Free energy of the general five-state clock model on the prismatic pentagonal lattice

The infinite prismatic pentagonal lattice has sites A, B and C in each cell (x,y). The bonds are A–B, A–B(−1,0), A–C(0,−1), B–C, C–C(1,0) and their translates, where a bare letter means cell 0. Each site has an arrow at 0 to 4 times 72°. δᵢⱼ is 1 for parallel arrows, aᵢⱼ is 1 for arrows 72° apart, and both are otherwise 0. The Boltzmann weight has a factor (1/3)^δᵢⱼ · (3/4)^aᵢⱼ for each bond. Z sums these weights on a box of N sites with free boundaries. Bound p = lim (ln Z)/N, which is −βf per site.

Bounds are rounded outwards (lower ones down, upper ones up). Gaps and percentages come from the printed numbers.

The best product state found is uniform. By Gibbs–Bogoliubov, p is at least any state's entropy plus its mean log weight, here ln 5 + (1/3) ln(1/3) + (2/3) ln(3/4), so p ≥ 1.0514.

Order the sites by y, then x, then letter, and write the weight as a product of one factor W per site, which depends on that site and on a few earlier ones, its shield. Summing over the last site turns its W into a number R(shield), and so on backwards, so each site multiplies Z by between min R and max R. Moving a positive factor from some sites in one W to their translates in another leaves p unchanged, and can make R more even. Each site is numbered 0, and its shield 1, 2, … is the first k of its list, but always includes those before the semicolon, with which it interacts.
A: B(−1,0), C(0,−1); C(−1,0), C(1,−1), C(2,−1)
B: A; C(−1,0), C(1,−1), C(2,−1), C(3,−1)
C: B, C(−1,0); C(2,−1), C(1,−1), C(3,−1)
Shield states are listed up to rotations and reflections of all the spins together.

With nothing moved, only the sites that interact with site 0 matter.
A: W = (1/3)^(δ₀₁ + δ₀₂) · (3/4)^(a₀₁ + a₀₂), so R(00) = 1/9 + 2×9/16 + 2 = 233/72, R(01) = 2×1/4 + 2×3/4 + 1 = 3, R(02) = 2×1/3 + 9/16 + 2×3/4 = 131/48.
B: W = (1/3)^δ₀₁ · (3/4)^a₀₁, and R = 1/3 + 2×3/4 + 2 = 23/6 always.
C: W = (1/3)^(δ₀₁ + δ₀₂) · (3/4)^(a₀₁ + a₀₂), so R(00) = 1/9 + 2×9/16 + 2 = 233/72, R(01) = 2×1/4 + 2×3/4 + 1 = 3, R(02) = 2×1/3 + 9/16 + 2×3/4 = 131/48.
Hence 131/48 × 23/6 × 131/48 ≤ e^(3p) ≤ 233/72 × 23/6 × 233/72, and 1.117 ≤ p ≤ 1.231.

At k = 2, move factors from 1,2 of C to 0,2 of B.
A: W = (1/3)^(δ₀₁ + δ₀₂) · (3/4)^(a₀₁ + a₀₂), so R(00) = 1/9 + 2×9/16 + 2 = 233/72, R(01) = 2×1/4 + 2×3/4 + 1 = 3, R(02) = 2×1/3 + 9/16 + 2×3/4 = 131/48.
B: W = (1/3)^δ₀₁ · (3/4)^a₀₁ · (6/5)^δ₀₂ · (10/9)^a₀₂, so R(00) = 2/5 + 2×5/6 + 2 = 61/15, R(01) = 10/27 + 9/10 + 10/9 + 1 + 3/4 = 2231/540, R(02) = 1/3 + 5/6 + 6/5 + 10/9 + 3/4 = 761/180.
C: W = (1/3)^(δ₀₁ + δ₀₂) · (3/4)^(a₀₁ + a₀₂) · (5/6)^δ₁₂ · (9/10)^a₁₂, so R(00) = 5/54 + 2×15/32 + 2×5/6 = 1165/432, R(01) = 2×9/40 + 2×27/40 + 9/10 = 27/10, R(02) = 2×1/3 + 9/16 + 2×3/4 = 131/48.
Hence 131/48 × 61/15 × 1165/432 ≤ e^(3p) ≤ 233/72 × 761/180 × 131/48, and 1.132 ≤ p ≤ 1.207.

At k = 3, move factors from 1,2 of A to 0,3 of B; 1,2 of B to 0,3 of A and 1,2 of C to 0,2 of B.
A: W = (1/3)^(δ₀₁ + δ₀₂) · (3/4)^(a₀₁ + a₀₂) · (11/13)^δ₁₂ · (32/33)^δ₀₃ · (21/23)^a₁₂ · (55/56)^a₀₃, so R(000) = 0.09117 + 2×0.46746 + 2×0.84615 ≈ 2.718, R(001) = 2.707, R(002) = 2.689, R(010) = R(011) = 2.716, R(012) = R(014) = 2.698, R(013) = 2×0.228 + 2×0.673 + 0.885 = 2.687, R(020) = R(022) = 2.696, R(021) = 2.700, R(023) = R(024) = 2.687.
B: W = (1/3)^δ₀₁ · (3/4)^a₀₁ · (13/11)^δ₀₃ · (33/32)^δ₁₂ · (19/16)^δ₀₂ · (23/21)^a₀₃ · (56/55)^a₁₂ · (11/10)^a₀₂, so R(000) = 4.409, R(001) = 4.464, R(002) = 4.539, R(010) = 4.409, R(011) = 4.489, R(012) = 4.569, R(013) = 4.546, R(014) = 4.453, R(020) = 0.3939 + 0.9036 + 1.1875 + 1.1000 + 0.8214 ≈ 4.406, R(021) = 4.491, R(022) = 0.333 + 0.904 + 1.403 + 1.205 + 0.750 = 4.595, R(023) = 4.580, R(024) = 4.469.
C: W = (1/3)^(δ₀₁ + δ₀₂) · (3/4)^(a₀₁ + a₀₂) · (16/19)^δ₁₂ · (10/11)^a₁₂, so R(000) = R(001) = R(002) = 16/171 + 2×9/19 + 2×16/19 = 466/171, R(020) = R(021) = R(022) = R(023) = R(024) = 2×1/3 + 9/16 + 2×3/4 = 131/48, and otherwise R = 30/11.
Hence, rounding outwards, 2.687 × 4.406 × 466/171 ≤ e^(3p) ≤ 2.719 × 4.596 × 131/48, and 1.157 ≤ p ≤ 1.177.

Next, arbitrary moved factors are optimized for each side separately, the lower one by a local search. The upper bound is then the Markov entropy decomposition, which replaces the entropy per site by that of a site given its shield. Gaps are relative to Δ = p − 1.0514, the gain over uniformly random states, which is 0.115 at the midpoint of the best bounds.
k | shield states | p ≥ | p ≤ | gap/Δ | time
1 | 7 | 1.117 | 1.231 | 99.1% | 0.08 s
2 | 9 | 1.135 | 1.204 | 60% | 0.09 s
3 | 39 | 1.158 | 1.173 | 13% | 0.1 s
4 | 189 | 1.16575 | 1.16626 | 0.44% | 0.2 s
5 | 939 | 1.16595 | 1.16607 | 0.10% | 2 s

Adding C(1,−1) for A, C(2,−1) for B and C(1,−1) for C at k = 4 divides the gap by 29, while adding C(−1,0) for B at k = 2 removes 39% of it. The Bethe approximation, 1.16660, lies 0.46% of Δ above the best upper bound. At k = 4, the upper bound is 1.231 with nothing moved, no better with one-site factors, 1.16667 with pairs, 1.16627 with triples and 1.16626 with four-site factors, as with all factors.

The local distribution that attains the k = 5 upper bound has, uncertified, ⟨δᵢⱼ⟩ = 0.088 and ⟨aᵢⱼ⟩ = 0.393, against 0.200 and 0.400 in the product state. With the weight (3/4)^(aᵢⱼ) changed to w^(aᵢⱼ), the bounds on p are these.
w | product state ≥ | k = 4 ≥ | k = 4 ≤
2/5 | 0.632 | 0.8239 | 0.8273
3/5 | 0.902 | 1.0287 | 1.0299
2/3 | 0.972 | 1.09112 | 1.09193
3/4 | 1.051 | 1.16575 | 1.16626
4/5 | 1.094 | 1.20889 | 1.20927
5/6 | 1.121 | 1.23701 | 1.23733
10/11 | 1.179 | 1.29913 | 1.29934